Weighted clusters for the transverse-field Ising ferromagnet on a modulated kagome lattice, J = (−1, −0.8, −0.5), h = 2.5

Spins 1/2 with Pauli matrices X, Y, Z sit on an infinite kagome lattice with a periodic pattern of couplings. Its 2D cell has nine sites (A1 to A6, B1 to B3), and B3(0,−1) is B3 shifted by (0,−1) cells. Each cell's 18 bonds form three symmetry classes:
class 1, J₁ = −1: A1–B1, A2–B2, A3–B2, A4–B3, A5–B1, A6–B3 (making three-site paths)
class 2, J₂ = −0.8: A1–B3(0,−1), A2–B1, A3–B1(−1,1), A4–B2, A5–B3, A6–B2(1,0) (making three-site paths)
class 3, J₃ = −0.5: A1–A2, A1–A4(0,−1), A2–A6(−1,0), A3–A4, A3–A5(−1,1), A5–A6 (making hexagons)
H = Σ J ZᵢZⱼ − h Σ Xᵢ counts each bond once, with h = 2.5. Bound the ground-state energy per site, e.

Bounds are rounded outwards (lower ones down, upper ones up). Unless stated otherwise, gaps and percentages come from the printed numbers.

Let z₁, z₂, z₃ be the means of ⟨ZZ⟩ over each class and x(A), x(B) those of ⟨X⟩ over each letter's sites. Then e = −(2/3)z₁ − (8/15)z₂ − (1/3)z₃ − (5/3)x(A) − (5/6)x(B). A site's X term anticommutes with its half of its bonds, of norm 1.4 at an A site and 1.8 at a B site. Their squares add, so e ≥ −(2/3)√(2.5² + 1.4²) − (1/3)√(2.5² + 1.8²) ≥ −2.9371.

Any state bounds e from above. These repeat a unit along the given cell vectors, perhaps with commuting or disjoint gates on top, so that interval arithmetic can evaluate them on the infinite lattice.
optimized unit | repeated by | e ≤
nine unentangled spins | (1,0) (0,1) | −2.5558
nine spins with 18 commuting gates exp(−iθSᶻSᶻ), one a bond, in local axes | (1,0) (0,1) | −2.6348
one 15-site and one 12-site cluster | (1,0) (1,−3) | −2.6131
one 15-site and one 12-site cluster joined by five 4-site and two 3-site gates | (1,0) (1,−3) | −2.6432

For Anderson's cluster bound, spread one cell's total couplings, −6 for z₁, −4.8 for z₂, −3 for z₃, −15 for x(A) and −7.5 for x(B), over the matching terms in a cluster, to make an operator W. Averaged over its symmetry copies, ⟨W⟩ = 9e in the ground state, so e ≥ λ/9 for its lowest eigenvalue λ. The weights can be tuned, and other terms added with weights that cancel over equivalent places, since neither changes that average. These are six of 48 clusters tried with tuned weights, each the best trade-off of bound and simplicity in its size range, except IV, picked as a weaker contrast:
I, A1 with its four neighbours: A1, A4(0,−1), B3(0,−1), A2, B1
II, A1 with its four neighbours and two further sites: A1, A4(0,−1), B3(0,−1), A2, B1, A6(0,−1), A5(0,−1)
III, B1 with its four neighbours and four further sites: B1, A2, A3(1,−1), A1, A5, B2, B2(1,−1), A6(−1,0), A4(1,−1)
IV, a hexagon with three of its six neighbours: A1, B1, A3(1,−1), B2(1,−1), A6(0,−1), B3(0,−1), A2, A5(0,−1), A4(1,−1)
V, B1 with its four neighbours and six further sites: B1, A2, A3(1,−1), A1, A5, B2, B2(1,−1), A6(−1,0), A4(1,−1), B3, B3(0,−1)
VI, B1 with its four neighbours and eight further sites: B1, A2, A3(1,−1), A1, A5, B2, B2(1,−1), A6(−1,0), A4(1,−1), B3, B3(0,−1), A6, A4(0,−1)

The table has certified lower bounds on e, with the number of free weights in brackets. The gap is from a row's best bound to the best trial state's energy, relative to that energy's magnitude, 2.6432.
cluster | sites | bonds by class | equal weights | tuned weights | added pair terms | added three-site terms | gap | seconds
I | 5 | 2+2+2 | −2.7611 | −2.7177 (6) | −2.7174 (12) | −2.7174 (19) | 2.8% | 0.2
II | 7 | 3+3+3 | −2.7392 | −2.6843 (11) | −2.6804 (26) | −2.6804 (65) | 1.4% | 1
III | 9 | 4+4+4 | −2.7353 | −2.6755 (6) | −2.6708 (12) | −2.6707 (19) | 1.0% | 0.8
IV | 9 | 3+6+3 | −2.7445 | −2.7002 (2) | −2.6945 (4) | −2.6945 (6) | 1.9% | 0.4
V | 11 | 4+6+4 | −2.7482 | −2.6685 (8) | −2.6640 (31) | not run | 0.79% | 3
VI | 13 | 6+6+6 | −2.7276 | −2.6625 (11) | −2.6596 (47) | not run | 0.62% | 24
On VI, tuned weights close 77% of the gap from −2.7276 and added pair terms 3.4%. The 7 sites of II beat the 9 of IV by 0.0141.

Number the sites of V from 1 to 11. Each row's terms share its weight evenly.
for | terms | equal weight | mean in a ground state of that W | tuned weight
z₁ | 1–4, 1–5 | −3 | 0.459 | −3.9
z₁ | 2–6, 3–7 | −3 | 0.441 | −2.1
z₂ | 1–2, 1–3 | −1.6 | 0.378 | −4.1
z₂ | 4–11, 5–10 | −1.6 | 0.240 | −0.9
z₂ | 6–8, 7–9 | −1.6 | 0.299 | 0.2
z₃ | 2–4, 3–5 | −1.5 | 0.314 | −1.6
z₃ | 2–8, 3–9 | −1.5 | 0.272 | −1.4
x(A) | 2, 3 | −5 | 0.827 | −9.5
x(A) | 4, 5 | −5 | 0.853 | −5.1
x(A) | 8, 9 | −5 | 0.939 | −0.4
x(B) | 1 | −1.5 | 0.730 | −6.8
x(B) | 6, 7 | −3 | 0.865 | −0.5
x(B) | 10, 11 | −3 | 0.966 | −0.2
Equal weights let x(B) be 0.730 on site 1 but 0.966 on the equivalent site 10. Tuning gives these two terms the weights −6.8 and −0.10, and both means become 0.882 in a mixture of the tuned W's lowest states. With these rounded weights, interval Cholesky factorization proves W ≥ −24.0167, so e ≥ −2.6686. The table's −2.6685 comes from a separate certificate, with the weights tuned to seven decimals.

That optimum still tells apart operators that the lattice makes equivalent. Added terms equalize the sets (a) and (b) in turn, each the best of up to four tried, using four of the 23 further free weights.
set | added terms | mean just before its turn | weight
(a) | Z₁Z₆, Z₁Z₇ | 0.193 | 0.16
(a) | Z₁Z₁₀, Z₁Z₁₁ | 0.177 | −0.22
(a) | Z₆Z₁₀, Z₇Z₁₁ | 0.261 | 0.06
(b) | Y₁Y₂, Y₁Y₃ | −0.144 | −0.31
(b) | Y₄Y₁₁, Y₅Y₁₀ | −0.140 | 0.05
(b) | Y₆Y₈, Y₇Y₉ | −0.105 | 0.26
The 13 earlier weights are now −3.7, −2.3, −4.68, −0.69, 0.57, −1.44, −1.56, −10.2, −4.59, −0.21, −7.09, −0.23, −0.18. With this rounding, W ≥ −24.0021, so e ≥ −2.6669, a gain of 0.0017. With unrounded weights, the two steps bring 44% and 56% of the gain. The table's −2.6640 comes from a separate certificate, with all 31 free weights tuned to seven decimals.

The best lower bound is the table's entry for VI with added pair terms, whose certificate isn't printed. So −2.6596 ≤ e ≤ −2.6432, which is 0.0874 to 0.1038 below the unentangled state's −2.5558. Quantum Monte Carlo on 900 sites at temperature 1/10 gives an uncertified −2.6503 ± 0.0005, 57% of the way from the lower bound to the upper.
uncertified mean | optimum of cluster VI | best trial state | difference × coefficient in e
z₁ | 0.2879 | 0.2308 | 0.0381
z₂ | 0.2613 | 0.1953 | 0.0352
z₃ | 0.2180 | 0.1473 | 0.0236
x(A) | 0.9109 | 0.9418 | −0.0515
x(B) | 0.8850 | 0.9196 | −0.0288
The last column adds up to 0.0166, which differs from cluster VI's gap of 0.0164 owing to rounding.

Retuning cluster V, without added terms, at other values of h gives these bounds, beside some of its uncertified means:
h | e ≥ | x(A) | x(B)
1 | −1.7005 | 0.36 | 0.30
1.5 | −1.9174 | 0.56 | 0.49
2 | −2.2460 | 0.79 | 0.74
3 | −3.1298 | 0.95 | 0.93
3.5 | −3.6064 | 0.97 | 0.96
4.5 | −4.5788 | 0.98 | 0.98
Used as a trial state at another h, the original ground state has energy e + (−(2/3)x(A) − (1/3)x(B))(h − 2.5), which can't be below that row's bound. Since e ≤ −2.6432, h = 3.5 gives (2/3)x(A) + (1/3)x(B) ≤ (−3.6064 + 2.6432)/(−1) ≤ 0.964 and h = 2 gives (2/3)x(A) + (1/3)x(B) ≥ (−2.2460 + 2.6432)/0.5 ≥ 0.794.